One- and two-photon Jaynes–Cummings model with a Stark term: bounds on ⟨a†a⟩

A doublet (σz = ±1, σ₊ = σ₋† = |↑⟩⟨↓|) couples to an untruncated oscillator a. In units of a's quantum,
H = a†a + σz − 0.1σz a†a + 0.4(a²σ₊ + a†²σ₋) + 1.5(aσ₊ + a†σ₋).
Enclose ⟨a†a⟩ in the lowest of the states that H connects to |1,↓⟩ (one quantum).

Bounds are rounded outwards (lower ones down, upper ones up), and pivots are rounded down. Widths come from the printed numbers.

a²σ₊ annihilates |1,↓⟩, and aσ₊ and a†²σ₋ alternately generate |1,↓⟩, |0,↑⟩, |2,↓⟩, |1,↑⟩, |3,↓⟩, …. In this chain d(n) = ⟨n|H|n⟩ and β(n) = ⟨n−1|H|n⟩², counting sites from 0.
|j+1,↓⟩: d(2j) = (j+1) − 1 + 0.1(j+1) = 1.1j + 0.1, β(2j) = 0.16j(j+1).
|j,↑⟩: d(2j+1) = j + 1 − 0.1j = 0.9j + 1, β(2j+1) = 2.25(j+1).
Thus d = 0.1, 1, 1.2, 1.9, 2.3, 2.8, 3.4, 3.7, … and β = 0, 2.25, 0.32, 4.5, 0.96, 6.75, 1.92, 9, ….

The lowest state is a trial state for H + εa†a, whose lowest level therefore obeys E(ε) ≤ E(0) + ε⟨a†a⟩. So E(0) is needed from above, and E(±ε) from below. The state ψ = (200, −177, 168, −145, 99, −80, 47, −35, 19, −13, 7, −5, 2, −1, 1) has Σψ² = 140823 and Σdψ² = 4000 + 31329 + 33868.8 + 39947.5 + 22542.3 + 17920 + 7510.6 + 4532.5 + 1624.5 + 777.4 + 274.4 + 137.5 + 26.8 + 6.4 + 7.8 = 164505.5, and the links subtract 2(Σ|ψ(n−1)ψ(n)|√β(n)) ≥ 337532, so ⟨H⟩ ≤ (164505.5 − 337532)/140823 ≤ −1.2286. Its own value of a†a, (40000 + 56448 + 21025 + 29403 + 12800 + 8836 + 3675 + 1805 + 676 + 294 + 125 + 28 + 6 + 8)/140823 ≈ 1.24, is no bound.

For ε = 0.05, d(2j) = 1.15j + 0.15 and d(2j+1) = 0.95j + 1. For any weight q > 0, a link can lower the energy by at most qψ(n)² + (β/q)ψ(n−1)², by a completed square. So H ≥ diag R, with R(n) = d(n) − q(n) − β(n+1)/q(n+1) and q(0) = 0. The weights q(2j) = 0.64(j+1) and q(2j+1) = 0.5(j+1) give, for n ≥ 1,
R(2j) = 1.15j + 0.15 − 0.64(j+1) − 4.5 = 0.51j − 4.99,
R(2j+1) = 0.95j + 1 − 0.5(j+1) − 0.25(j+1) = 0.2j + 0.25.
Beyond site 18, R(n) ≥ R(20) = 0.11 ≥ x = −1.171, so there the pivots of H − x, eliminated inwards by p(n) = d(n) − x − β(n+1)/p(n+1), are at least q(n). From q(19) = 5, rounding down:
p(18): 11.671 − 22.5/5 → 7.171
p(17): 9.771 − 14.4/7.171 → 7.7629
p(16): 10.521 − 20.25/7.7629 → 7.9124
p(15): 8.821 − 11.52/7.9124 → 7.365
p(14): 9.371 − 18/7.365 → 6.927
p(13): 7.871 − 8.96/6.927 → 6.5775
p(12): 8.221 − 15.75/6.5775 → 5.8264
p(11): 6.921 − 6.72/5.8264 → 5.7676
p(10): 7.071 − 13.5/5.7676 → 4.7303
p(9): 5.971 − 4.8/4.7303 → 4.9562
p(8): 5.921 − 11.25/4.9562 → 3.6511
p(7): 5.021 − 3.2/3.6511 → 4.1445
p(6): 4.771 − 9/4.1445 → 2.5994
p(5): 4.071 − 1.92/2.5994 → 3.3323
p(4): 3.621 − 6.75/3.3323 → 1.5953
p(3): 3.121 − 0.96/1.5953 → 2.5192
p(2): 2.471 − 4.5/2.5192 → 0.6847
p(1): 2.171 − 0.32/0.6847 → 1.7036
p(0): 1.321 − 2.25/1.7036 → 0.0002
All are positive, so E(0.05) ≥ −1.171.

For ε = −0.05, d(2j) = 1.05j + 0.05 and d(2j+1) = 0.85j + 1. The same q gives R(2j) = 0.41j − 5.09 and R(2j+1) = 0.1j + 0.25. Beyond site 18, R(n) ≥ R(20) = −0.99 ≥ x = −1.2967, and from q(19) = 5:
p(18): 10.7967 − 22.5/5 → 6.2967
p(17): 9.0967 − 14.4/6.2967 → 6.8097
p(16): 9.7467 − 20.25/6.8097 → 6.773
p(15): 8.2467 − 11.52/6.773 → 6.5458
p(14): 8.6967 − 18/6.5458 → 5.9468
p(13): 7.3967 − 8.96/5.9468 → 5.89
p(12): 7.6467 − 15.75/5.89 → 4.9726
p(11): 6.5467 − 6.72/4.9726 → 5.1952
p(10): 6.5967 − 13.5/5.1952 → 3.9981
p(9): 5.6967 − 4.8/3.9981 → 4.4961
p(8): 5.5467 − 11.25/4.4961 → 3.0445
p(7): 4.8467 − 3.2/3.0445 → 3.7956
p(6): 4.4967 − 9/3.7956 → 2.1255
p(5): 3.9967 − 1.92/2.1255 → 3.0933
p(4): 3.4467 − 6.75/3.0933 → 1.2645
p(3): 3.1467 − 0.96/1.2645 → 2.3875
p(2): 2.3967 − 4.5/2.3875 → 0.5118
p(1): 2.2967 − 0.32/0.5118 → 1.6714
p(0): 1.3467 − 2.25/1.6714 → 0.0005
So E(−0.05) ≥ −1.2967.

Hence ⟨a†a⟩ ≥ (−1.171 + 1.2286)/0.05 = 1.152 and ⟨a†a⟩ ≤ (−1.2286 + 1.2967)/0.05 = 1.362. With more digits in the energies, and ⟨a†a⟩ ≈ 1.24 as the scale:
last site kept | ε | lower | upper | width/⟨a†a⟩
9 | ±0.1 | −9.2 | 21.2 | 25
9 | ±0.01 | −146 | 158 | 245
9 | ±0.001 | −1507 | 1519 | 2440
18 | ±0.1 | 1.09 | 3.12 | 1.6
18 | ±0.01 | 1.224 | 1.264 | 0.032
18 | ±0.001 | 1.2413 | 1.2455 | 0.0034
21 | ±0.1 | 1.09 | 1.51 | 0.34
21 | ±0.01 | 1.224 | 1.264 | 0.032
21 | ±0.001 | 1.2414 | 1.2454 | 0.0032

The curvature −E″(0) ≈ 3.9 adds about 3.9|ε| to the width at small ε, while errors in the energies are divided by |ε|. From the row with last site 21 and ε = ±0.001, 1.2414 ≤ ⟨a†a⟩ ≤ 1.2454.